Building Bazley's bound for ¹Σg⁺, ³Σu⁺ and ¹Σu⁺ in O₂¹⁴⁺ at R = 0.25 bohr

Two electrons move in the continuum around fixed nuclei: O(1) and O(2) are a distance R apart, where R = 0.25. In atomic units Ĥ = h₁ + h₂ + 1/r₁₂, with h = −∇²/2 − 8/r_O(1) − 8/r_O(2). Energies omit the nuclear repulsion, 64/0.25 = 256. The point group is D∞h, of whose rotations about the z axis only multiples of 45° are used to sort the states. In each of the sectors ¹Σg⁺ (totally symmetric), ³Σu⁺ (transforming like z) and ¹Σu⁺, the levels are E₀ ≤ E₁ ≤ …, with each multiplet counted once. Which configurations carry the lower bound on E₀?

Bounds are rounded outwards (lower ones down, upper ones up). Gaps and percentages come from the printed numbers.

The states of h below −6.3 are counted by the eigenvalues above 1 of its Birman–Schwinger kernel. Expanding that in 1300 Sturmians, with a bound on the rest, shows that eigenvalue number 31 is at most 0.939, so there are only 30: 6×σg + 4×σu + 4×πu + 2×πg + 2×δg + δu + φu. Gaussian orbitals |i⟩ approximate those, and πg + σu + 2×σg + πu more, marked °, allow for correlation. Bounds on their residuals prove h ≥ Σ eᵢ|i⟩⟨i| − 6.3(1 − P), where P projects on all 37. These are the main ones used below, with their radius about the centre of charge and their e:

orbital | √⟨r²⟩ | e
1σg | 0.193 | −70.571
1σu | 0.274 | −42.724
1πu | 0.403 | −27.442
2σg | 0.558 | −23.096
2σu | 0.74 | −16.347
3σg | 0.65 | −15.090
4σg | 1.1 | −11.372
3σu | 1.4 | −8.789
6σg | 1.9 | −6.749
3πg° | 0.61 | −0.605
5σu° | 0.56 | −0.203
7σg° | 0.56 | −0.197
8σg° | 0.69 | 2.485

Without repulsion a configuration has its bare energy, the sum of its e. A state with an electron outside P is only known to lie above −70.571 − 6.3 = −76.871, a ceiling on every bound from these orbitals. Bazley's projection restores part of the repulsion: by Cauchy–Schwarz, 1/r₁₂ is at least the operator that is (Q r₁₂ Q)⁻¹ on a set Q of configurations and 0 elsewhere, so that replacement lowers every level. A bound is set either by an eigenvalue of the matrix inside Q or by something left outside. Q starts from the lowest configuration. Each later step adds the lowest one outside if that holds the bound down, and otherwise the one that gains most at that step. The first few give a certificate: with their bare energies D on a diagonal and a rounded matrix M ≥ Q r₁₂ Q, completing squares in D + M⁻¹ − x leaves as many negative ones as there are eigenvalues below x. That is done with the exact M⁻¹ and shown rounded, without terms under 0.0005, and rounding M and x can leave it a little below the table's row for the same configurations. The conclusions use each table's last row, and not these short certificates.

¹Σg⁺ has 8·9/2 (σg⊗σg) + 5·6/2 (σu⊗σu) + 5·6/2 (πu⊗πu) + 3·4/2 (πg⊗πg) + 2·3/2 (δg⊗δg) + 1·2/2 (δu⊗δu) + 1·2/2 (φu⊗φu) = 77 configurations. From above, 128 correlated Gaussians give −135.9528, which leaves 5.1892 to recover from bare (1σg)².

added to Q | its bare energy | bound set by | E₀ ≥ | recovered
(1σg)² | −70.571 − 70.571 = −141.142 | Q's matrix | −137.120 | 77.5%
(1σu)² | −42.724 − 42.724 = −85.448 | Q's matrix | −136.976 | 80.3%
1σg 2σg | −70.571 − 23.096 = −93.667 | Q's matrix | −136.868 | 82.4%
1σg 8σg° | −70.571 + 2.485 = −68.086 | Q's matrix | −136.792 | 83.8%
1σg 4σg | −70.571 − 11.372 = −81.943 | Q's matrix | −136.736 | 84.9%
1σg 6σg | −70.571 − 6.749 = −77.320 | Q's matrix | −136.671 | 86.2%
1σu 5σu° | −42.724 − 0.203 = −42.927 | Q's matrix | −136.637 | 86.8%
all 77 |  | Q's matrix | −136.327 | 92.8%

For the first three, with x = −136.877:

rows of M | rows of M⁻¹, to four decimals | diagonal of D + M⁻¹ − x
0.249  −0.056  −0.064 | 4.2786  0.6423  0.4595 | 0.0136
−0.056  0.348  0.035 | 0.6423  2.9886  −0.1161 | 54.4176
−0.064  0.035  0.547 | 0.4595  −0.1161  1.8893 | 45.0993

The quadratic form is about 54.418(v₂ + 0.012v₁ − 0.002v₃)² + 45.099(v₃ + 0.010v₁)² + 0.0013v₁². Outside Q nothing is below 1σg 3σg at −85.661, so E₀ ≥ −136.877, against the table's −136.868.

³Σu⁺ has 8·5 (σg⊗σu) + 5·3 (πu⊗πg) + 2·1 (δg⊗δu) = 57 configurations. From above, 128 correlated Gaussians give −110.1148, which leaves 3.1802 to recover from bare 1σg 1σu.

added to Q | its bare energy | bound set by | E₀ ≥ | recovered
1σg 1σu | −70.571 − 42.724 = −113.295 | Q's matrix | −110.522 | 87.2%
1σu 2σg | −42.724 − 23.096 = −65.820 | Q's matrix | −110.472 | 88.8%
1σg 2σu | −70.571 − 16.347 = −86.918 | Q's matrix | −110.439 | 89.8%
1σg 5σu° | −70.571 − 0.203 = −70.774 | Q's matrix | −110.398 | 91.1%
1σu 7σg° | −42.724 − 0.197 = −42.921 | Q's matrix | −110.363 | 92.2%
1σg 3σu | −70.571 − 8.789 = −79.360 | Q's matrix | −110.328 | 93.3%
1σu 3σg | −42.724 − 15.090 = −57.814 | Q's matrix | −110.315 | 93.7%
all 57 |  | Q's matrix | −110.180 | 97.9%

For the first three, with x = −110.442:

rows of M | rows of M⁻¹, to four decimals | diagonal of D + M⁻¹ − x
0.361  −0.063  −0.062 | 2.8577  0.2806  0.2250 | 0.0047
−0.063  0.595  0.058 | 0.2806  1.7216  −0.1153 | 46.3436
−0.062  0.058  0.715 | 0.2250  −0.1153  1.4275 | 24.9515

The quadratic form is about 46.344(v₂ + 0.006v₁ − 0.002v₃)² + 24.951(v₃ + 0.009v₁)² + 0.0010v₁². Outside Q nothing is below 1σg 3σu at −79.360, so E₀ ≥ −110.442, against the table's −110.439.

¹Σu⁺ has 8·5 (σg⊗σu) + 5·3 (πu⊗πg) + 2·1 (δg⊗δu) = 57 configurations. From above, 128 correlated Gaussians give −107.9148, which leaves 5.3802 to recover from bare 1σg 1σu.

added to Q | its bare energy | bound set by | E₀ ≥ | recovered
1σg 1σu | −70.571 − 42.724 = −113.295 | Q's matrix | −109.270 | 74.8%
1σg 2σu | −70.571 − 16.347 = −86.918 | Q's matrix | −109.134 | 77.3%
1σg 5σu° | −70.571 − 0.203 = −70.774 | Q's matrix | −108.961 | 80.6%
1σg 3σu | −70.571 − 8.789 = −79.360 | Q's matrix | −108.818 | 83.2%
1σu 7σg° | −42.724 − 0.197 = −42.921 | Q's matrix | −108.769 | 84.1%
1πu 3πg° | −27.442 − 0.605 = −28.047 | Q's matrix | −108.736 | 84.7%
1σu 8σg° | −42.724 + 2.485 = −40.239 | Q's matrix | −108.709 | 85.2%
all 57 |  | Q's matrix | −108.405 | 90.9%

For the first three, with x = −108.995:

rows of M | rows of M⁻¹, to four decimals | diagonal of D + M⁻¹ − x
0.250  −0.078  −0.054 | 4.3254  0.5753  0.6754 | 0.0254
−0.078  0.712  −0.107 | 0.5753  1.5347  0.4469 | 23.6117
−0.054  −0.107  0.437 | 0.6754  0.4469  2.4812 | 40.7022

The quadratic form is about 40.702(v₃ + 0.017v₁ + 0.011v₂)² + 23.607(v₂ + 0.024v₁)² + 0.0005v₁². Outside Q nothing is below 1σg 3σu at −79.360, so E₀ ≥ −108.995, against the table's −108.961.

Taking out of the full Q every configuration with an orbital of one symmetry lowers the bounds by:

orbitals | ¹Σg⁺ | ³Σu⁺ | ¹Σu⁺
σg | 4.815 (to bare (1σg)²) | 3.115 (to bare 1σg 1σu) | 4.890 (to bare 1σg 1σu)
σu | 0.280 | 3.115 (to bare 1σg 1σu) | 4.890 (to bare 1σg 1σu)
πu | 0.131 | 0.029 | 0.120
πg | 0.015 | 0.029 | 0.120
δg | under 0.001 | under 0.001 | under 0.001
δu | under 0.001 | under 0.001 | under 0.001
φu | under 0.001 | unused | unused

The full bounds took 17 s. In the vector that attains each (uncertified), the slack comes from the projected repulsion and from replacing h by e. Those two parts reach from the unrounded bound up to that vector's own true energy, and so need not add up to the gap to the Gaussians' upper bound. That gap is also given relative to the ionization energy (the ion's ground energy, from a separate trial function, less this level's upper bound: −70.569 + 135.952 = 65.383 for ¹Σg⁺, −70.569 + 110.114 = 39.545 for ³Σu⁺, −70.569 + 107.914 = 37.345 for ¹Σu⁺).

sector | leading weights | true − projected repulsion | ⟨h₁ + h₂⟩ − bare | gap
¹Σg⁺ | (1σg)² 0.999, 1σg 2σg 0.00035, (1σu)² 0.00029 | 5.1340 − 4.7563 = 0.3777 | 0.0111 | 0.3742 (0.57%)
³Σu⁺ | 1σg 1σu 0.999, 1σg 2σu 0.00022 | 3.1514 − 3.0924 = 0.0590 | 0.0104 | 0.0652 (0.16%)
¹Σu⁺ | 1σg 1σu 0.997, 1σg 2σu 0.0013, 1σg 5σu° 0.00076 | 5.2754 − 4.7927 = 0.4827 | 0.0373 | 0.4902 (1.3%)